The order of the low levels of BeLiH⁶⁺ (line with spacings R and 2R, R = 1 bohr)

Two electrons move in the continuum around fixed nuclei: H, Be and Li lie on a line in that order, with spacings R and 2R, where R = 1. In atomic units Ĥ = h₁ + h₂ + 1/r₁₂, with h = −∇²/2 − 1/r_H − 4/r_Be − 3/r_Li. Energies omit the nuclear repulsion, 4/1 + 12/2 + 3/3 = 11. The point group is C∞v, of whose rotations about the z axis only multiples of 45° are used to sort the states. Levels are numbered 1¹Σ⁺, 2¹Σ⁺, … in each sector. How much of their order can be proved?

Bounds are rounded outwards (lower ones down, upper ones up). Gaps come from the printed numbers.

The states of h below −2.05 are counted by the eigenvalues above 1 of its Birman–Schwinger kernel. Expanding that in 1518 Sturmians, with a bound on the rest, shows that eigenvalue number 19 is at most 0.954, so there are only 18: 8×σ + 4×π + δ. Gaussian orbitals |i⟩ approximate those, and 2×π + 4×σ more allow for correlation. Bounds on their residuals prove h ≥ Σ eᵢ|i⟩⟨i| − 2.05(1 − P), where P projects on all 26. These are the main ones used below, with their radius about the centre of charge, their mean inverse distance from each kind of centre (which shows where they sit) and their e:

orbital | √⟨r²⟩ | ⟨1/r_H⟩ | ⟨1/r_Be⟩ | ⟨1/r_Li⟩ | e
1σ | 0.764 | 1.01 | 4.00 | 0.50 | −10.504
2σ | 1.43 | 0.34 | 0.53 | 2.94 | −6.874
3σ | 1.40 | 1.34 | 1.13 | 0.60 | −4.620
4σ | 1.46 | 0.83 | 1.18 | 0.67 | −4.178
1π | 1.3 | 0.72 | 1.08 | 0.51 | −4.164
2π | 1.8 | 0.47 | 0.61 | 0.80 | −3.164
5σ | 2.2 | 0.47 | 0.51 | 0.73 | −2.880

Without repulsion a configuration has its bare energy, the sum of its e. A state with an electron outside P is only known to lie above −10.504 − 2.05 = −12.554, a ceiling on every bound from these orbitals. Bazley's projection restores part of the repulsion: by Cauchy–Schwarz, 1/r₁₂ is at least the operator that is (Q r₁₂ Q)⁻¹ on a set Q of configurations and 0 elsewhere, so that replacement lowers every level. Here Q holds all 676 products, and the true Ĥ in the same space gives upper bounds (27 s). Each gap is relative to the level's distance below the one-electron ion at −10.502.

level | leading configuration (uncertified) | its bare energy | lower | upper | gap
1¹Σ⁺ | (1σ)² 98% | −10.504 − 10.504 = −21.008 | −18.880 | −18.647 | 2.9%
1³Σ⁺ | 1σ 2σ over 99% | −10.504 − 6.874 = −17.378 | −16.865 | −16.857 | 0.13%
2¹Σ⁺ | 1σ 2σ over 99% | −10.504 − 6.874 = −17.378 | −16.861 | −16.851 | 0.16%
2³Σ⁺ | 1σ 3σ 98% | −10.504 − 4.620 = −15.124 | −14.188 | −14.160 | 0.77%
3¹Σ⁺ | 1σ 3σ 95% | −10.504 − 4.620 = −15.124 | −14.087 | −14.028 | 1.7%
3³Σ⁺ | 1σ 4σ 98% | −10.504 − 4.178 = −14.682 | −13.884 | −13.864 | 0.59%
1³Π | 1σ 1π 94% | −10.504 − 4.164 = −14.668 | −13.792 | −13.765 | 0.83%
4¹Σ⁺ | 1σ 4σ 92% | −10.504 − 4.178 = −14.682 | −13.741 | −13.658 | 2.6%
1¹Π | 1σ 1π 89% | −10.504 − 4.164 = −14.668 | −13.726 | −13.676 | 1.6%
2³Π | 1σ 2π 94% | −10.504 − 3.164 = −13.668 | −13.109 | −13.073 | 1.4%
2¹Π | 1σ 2π 89% | −10.504 − 3.164 = −13.668 | −13.086 | −13.033 | 2.1%
4³Σ⁺ | 1σ 5σ 88% | −10.504 − 2.880 = −13.384 | −12.955 | −12.932 | 0.95%
5¹Σ⁺ | 1σ 5σ 88% | −10.504 − 2.880 = −13.384 | −12.953 | −12.927 | 1.1%

The same calculation puts every other level at −12.554 or above, so exactly 5·1 + 2·2 + 4·3 + 2·6 = 33 states lie lower, counting each level's spin and spatial degeneracy. The proved order is 1¹Σ⁺ < {1³Σ⁺, 2¹Σ⁺} < 2³Σ⁺ < 3¹Σ⁺ < 3³Σ⁺ < 1³Π < {4¹Σ⁺, 1¹Π} < {2³Π, 2¹Π} < {4³Σ⁺, 5¹Σ⁺}, with overlapping enclosures in braces.

Separate Temple–Lehmann bounds with correlated Gaussians narrow 1¹Σ⁺ to [−18.6618318, −18.6618064], 1³Σ⁺ to [−16.8581821, −16.8581547] and 1³Π to [−13.77096, −13.76943].

Where one configuration makes up at least half of both a triplet and a singlet of the same symmetry, the best of these enclosures test Hund's rule. The means are those of the pure configuration in each spin:

configuration | levels | ⟨r₁₂⟩ | ⟨1/r₁₂⟩ | singlet − triplet | lower level
1σ 2σ | 1³Σ⁺, 2¹Σ⁺ | 2.02, 2.02 | 0.521, 0.527 | [−0.0028453, 0.0071821] | undecided
1σ 3σ | 2³Σ⁺, 3¹Σ⁺ | 1.20, 1.11 | 0.999, 1.19 | [0.073, 0.160] | triplet
1σ 4σ | 3³Σ⁺, 4¹Σ⁺ | 1.39, 1.36 | 0.840, 1.07 | [0.123, 0.226] | triplet
1σ 1π | 1³Π, 1¹Π | 1.25, 1.17 | 0.967, 1.13 | [0.04343, 0.09496] | triplet
1σ 2π | 2³Π, 2¹Π | 2.02, 2.01 | 0.584, 0.612 | [−0.013, 0.076] | undecided
1σ 5σ | 4³Σ⁺, 5¹Σ⁺ | 2.39, 2.39 | 0.503, 0.510 | [−0.021, 0.028] | undecided